Frustrating spins 1/2 on a triangulated polyhedron with 10 vertices

All 10 sites have spin s = 1/2. H = Σ J Sᵢ·Sⱼ over 24 bonds:
J = 1 on 1–2, 1–4, 1–9, 2–3, 2–10, 3–4, 3–6, 3–7, 4–5, 5–6, 5–8, 5–9, 7–10, 8–10, 9–10
J = x on 2–4, 2–7, 2–9, 4–6, 4–9, 6–7, 6–8, 7–8, 8–9
As x rises from 0, bound the first point x* at which the ground state's total spin changes.

Bounds are rounded outwards (lower ones down, upper ones up), and the intercepts and slopes of the states' lines are rounded up. Percentages come from the printed bounds.

Write H = A + xB. For x ≤ 0, Lieb–Mattis applies to the sublattices {1,3,5,10} and {2,4,6,7,8,9}, of spins 4×1/2 = 2 and 6×1/2 = 3, so S = 1. Let E be the lowest energy with S = 1, and F that of the other 5 sectors. Certified diagonalization (<0.1 s) gives, at x = 0:
S | multiplets | energy ≥ | slope ⟨B⟩ ≤
0 | 42 | −4.612 | 0.214
1 | 90 | −5.518 | 2.053
2 | 75 | −4.216 | 2.079
3 | 35 | −2.209 | 2.108
4 | 9 | 0.525 | 2.223
The one sector left out has energy ≥ 3.749.

Split B into solvable pieces, with S(…) summing spins:
  0.5 S(2,4,9)² ≥ 0.5×(1/2)×(3/2) = 0.375
  0.5 S₆·S(4,7) ≥ −0.5×(1/2)×(1 + 1) = −0.5; likewise S₆·S(4,8), S₇·S(2,6), S₇·S(2,8), S₈·S(6,9) and S₈·S(7,9)
Pairs in several pieces get their full J: 2×0.5 = 1 on 2–7, 6–7 (and pairs equivalent by symmetry). Subtract the squares' s(s+1) terms, 1.5×0.75 = 1.125. So B ≥ 0.375 − 6×0.5 − 1.125 = −3.75. By Weyl, F ≥ −4.612 − 3.75x while E's state at x = 0 gives E ≤ −5.517 + 2.053x, so x* ≥ 0.905/5.803 ≥ 0.155.

E and F are concave, so they lie above their chords and below their states' lines ⟨A⟩ + x⟨B⟩. The spin holds while one of E's lines is under F's chords, and has changed once one of F's lines is under E's chords. A coarse scan first finds the spin changed at x = 0.5, so start there.
x = 0.5: E ≥ −4.518 with line −5.483 + 1.931x, and F ≥ −4.599 (S = 0) with line −4.521 − 0.154x.
  −5.483 + 1.931x minus F's chord is −0.871 at 0 and 0.0815 at 0.5, so x* ≥ 0.5×0.871/0.9525 ≥ 0.4572.
  −4.521 − 0.154x minus E's chord is 0.997 at 0 and −0.08 at 0.5, so x* ≤ 0.5×0.997/1.077 ≤ 0.4629.
x = 0.46: E ≥ −4.5952 with line −5.49 + 1.9454x, and F ≥ −4.5926 (S = 0) with line −4.5342 − 0.1266x.
  [0, 0.46] is safe: at worst, at 0.46, −4.595 < −4.593.
  −5.49 + 1.9454x minus F's chord is −0.002516 at 0.46 and 0.0817 at 0.5, so x* ≥ 0.46 + 0.04×0.002516/0.084216 ≥ 0.4611.
  −4.5342 − 0.1266x minus E's chord is 0.002764 at 0.46 and −0.0795 at 0.5, so x* ≤ 0.46 + 0.04×0.002764/0.082264 ≤ 0.4614.

So 0.4611 ≤ x* ≤ 0.4614. The width is 0.065% of the lower end, and Weyl's bound reached 34% of that end. To first order in x, S = 0 would cross at (−4.612 + 5.518)/(2.053 − 0.214) ≈ 0.493. Classical spins start to cant near 0.430. Further diagonalization finds a ground state with S = 0 at x = 0.463, 0.5 and 1; S = 1 at x = 1.5; S = 0 at x = 2, 3, 5 and 10.